Two electrons and a fixed charge of 1.2: finding a lower bound with a short, complete proof

Electrons 1 and 2 move around a fixed nucleus of charge 1.2. Their distances from it are a and b, and from each other u, and ∇ acts on the coordinates of both. E is the ground-state energy. In atomic units
  H = −∇²/2 + V, with V = −6/(5a) − 6/(5b) + 1/u.
A large variational calculation gives a computed E, which guides the searches but is not used in the proofs. The task is to prove a lower bound without a basis set, and to find an upper bound.

Use Hylleraas's coordinates s = a + b, t = a − b and u. Let p = ab, and let c = (a² + b² − u²)/(2ab) be the cosine of the angle at the nucleus. So V = 1/u − 6s/(5p), and the configurations are |t| ≤ u ≤ s. The lowest state is unique and has no nodes, so it is a function of s, t and u that is even in t. With Δ = ∇²,
  |∇s|² = 2, |∇t|² = 2, |∇u|² = 2, ∇s·∇t = 0, ∇s·∇u = s(1 − c)/u, ∇t·∇u = t(1 + c)/u, Δs = 2s/p, Δt = −2t/p, Δu = 4/u.

The local energy of φ = exp(−S) is
  W = Hφ/φ = V + ΔS/2 − |∇S|²/2.
For any state ψ of this form, integration by parts gives ⟨ψ|H − W|ψ⟩ = ∫|∇ψ − ψ∇φ/φ|²/2 ≥ 0, so E ≥ inf W (Barta's inequality). Here S must be finite inside the region. It may have cusps, but no kink across a surface, which would add a delta function to W. To be checked by hand, the proof must be short, so allow at most 30 terms in the numerator of W minus a constant, as one fraction in s, t and u. Limits are for ε → 0⁺. Proved bounds are rounded outwards.

A beam search adds simple terms to S one at a time, within that limit, with constants sized from the variational calculation. At each step it keeps up to three forms of S, judged by their gap to the computed E and the length of the numerator, and in all it tries about 100. The steps below retrace the winning form, and show in hindsight that all but the last fall short of the final bound. Each new term is compared with others that are picked afterwards, from those that do clearly worse, or from the best few of those that are too long for the search.

Start with S = αs, for which
  W = 1/u − α² + (5α − 6)s/(5p).
A search over simple configurations finds a few that bound inf W from above.
  At s = 1 + ε, t = 1, u = 1 (electron 2 at the nucleus, in line on the same side of the nucleus), εW tends to C₁ = 2α − 12/5, which must not be negative.
  At s = 1/ε, t = 0, u = 1/ε (both far away, in line on opposite sides of the nucleus), W tends to W₁ = −α².
So inf W ≤ W₁ + C₁ = −α² + 2α − 12/5 = −7/5 − (α − 1)². Whatever the coefficients, that is at most −1.4.

Some candidates for a term βf, with all the coefficients optimized (computed):
  f | terms in the numerator | best β | inf W
  ln(2 + s) | 13 | no gain (meaning under about 1% of what is left to gain)
  t⁴/s³ | 12 | −0.018 | −1.30
  t²/u | 11 | −0.10 | −1.25
  t⁴/(3 + s)⁴ | 62 | no gain
  u²/(s + u) | 18 | no gain
Another candidate within the limit, ln(3 + a) + ln(3 + b), does better at this step. But the winning form has f = t²/u, for which Δf = −4t²(1 + c)/u³ + 4/u − 4t²/(up), so that S = αs + βt²/u and
  W = −2βt²(1 + c)/u³ + (2β + 1)/u − α² + αβst²(1 − c)/u³ + (5α − 6)s/(5p) + 2β²t⁴(1 + c)/u⁴ − β²t⁴/u⁴ − 2βt²/(up) − 4β²t²/u².
A search over simple configurations finds a few that bound inf W from above.
  At s = ε, t = 0, u = ε (both at the nucleus, in line on opposite sides of the nucleus), εW tends to C₁ = 4α + 2β − 19/5, which must not be negative.
  At s = 1/ε + 2, t = 1/ε, u = 1/ε + 1 (electron 1 far away, 90° apart as seen from the nucleus), W tends to W₁ = −α² + αβ − 3β² + α − 2β − 6/5.
So inf W ≤ W₁ + 3C₁/11 = −α² + αβ − 3β² + 23α/11 − 16β/11 − 123/55 = −7508/6655 − (22α − 11β − 23)²/484 − (121β + 9)²/5324. Whatever the coefficients, that is at most −1.128.

Some candidates for a term γf, with all the coefficients optimized (computed):
  f | terms in the numerator | best γ | inf W
  u²/(3 + s) | 65 | −0.051 | −1.15
  ln(3 + s) | 29 | 1.0 | −1.16
  t²u/s² | 25 | −0.036 | −1.16
  u | 13 | −0.083 | −1.10
  ln(3 + a) + ln(3 + b) | 68 | 2.6 | −1.09
  t²/s | 17 | −0.071 | −1.16
The winning form has f = u, for which Δf = 4/u, so that S = αs + βt²/u + γu.
The optimum has α ≈ 1.03, β ≈ −0.0833 and γ ≈ −0.0833. To leave room to round the coefficients, aim for E ≥ −1.12.

Round the coefficients to fractions one at a time, optimizing the rest again. Repeat with larger denominators, and keep the shortest proof found. With S = 26s/25 − 2t²/(25u) − 2u/25,
  ∂S/∂s = 26/25
  ∂S/∂t = −4t/(25u)
  ∂S/∂u = 2t²/(25u²) − 2/25
  ΔS = 8t²(1 + c)/(25u³) − 16/(25u) + 52s/(25p) + 8t²/(25up)
Multiply W + 1.12 by D = 625u⁴(s² − t²), which is positive, one part at a time:
  D(V + 1.12) = 625s²u³ − 3000su⁴ − 625t²u³ + 700s²u⁴ − 700t²u⁴
  DΔS/2 = 200s²t²u − 200s²u³ + 2600su⁴ + 400t²u³
  D|∇S|²/2 = 676u⁴(s² − t²) − 104su(u² − t²)² + 16t²u²(s² − t²) + 16t²(s² − u²)(u² − t²) + 4(s² − t²)(u² − t²)²
    = −12s²t⁴ + 24s²t²u² + 680s²u⁴ − 104st⁴u + 208st²u³ − 104su⁵ − 4t⁶ + 8t⁴u² − 696t²u⁴
  N = D(W + 1.12) = 200s²t²u + 425s²u³ − 400su⁴ − 225t²u³ + 12s²t⁴ − 24s²t²u² + 20s²u⁴ + 104st⁴u − 208st²u³ + 104su⁵ + 4t⁶ − 8t⁴u² − 4t²u⁴
Take out squares, and factors that can't be negative in any configuration:
  N = 400su³(s − u) + 4(3s² + 26su + t²)(u² − t²)² + 200t²u(s² − u²) + u³(25 + 8u)(s² − t²)
In the final forms, every term is a product of squares and of factors that are nonnegative in the allowed ranges, so W ≥ −1.12 everywhere, and E ≥ −1.12.

For an upper bound, try ψ = P exp(−S), with S = αs and P a polynomial. With the parameters optimized (computed), a constant polynomial gives −0.788.
For one more term in it, nine candidates are tried. The best, and a few of those that do clearly worse, would give:
  t²u: −0.818
  st²: −0.817
  su: −0.825
  s: −0.788
  u: −0.826
Keep u.

Take S = s and P = 2 + u. By the variational principle E ≤ ⟨WP² + |∇P|²/2⟩/⟨P²⟩, where ⟨X⟩ is the mean of X with weight exp(−2S). Here
  W = V + ΔS/2 − |∇S|²/2 = 1/u − 1 − s/(5p)
  P² = 4 + 4u + u²
  |∇P|²/2 = 1
The volume element is proportional to u(s² − t²), with t from 0 to u, u from 0 to s and s from 0 to ∞. Every integral is then a sum of ∫sˡtᵐuⁿ exp(−ks) = (l + m + n + 2)!/((m + 1)(m + n + 2)kˡ⁺ᵐ⁺ⁿ⁺³). This gives ⟨1/u⟩ = 5/8, ⟨s/p⟩ = 2, ⟨su/p⟩ = 15/4, ⟨u⟩ = 35/16, ⟨su²/p⟩ = 9 and ⟨u²⟩ = 6.
With the exact means, ⟨P²⟩ = 75/4 and ⟨WP² + |∇P|²/2⟩ = −1237/80, which proves E ≤ −0.824.

Together, −1.12 ≤ E ≤ −0.824, a window of 0.296. The continuum starts at −0.72, so the state is bound.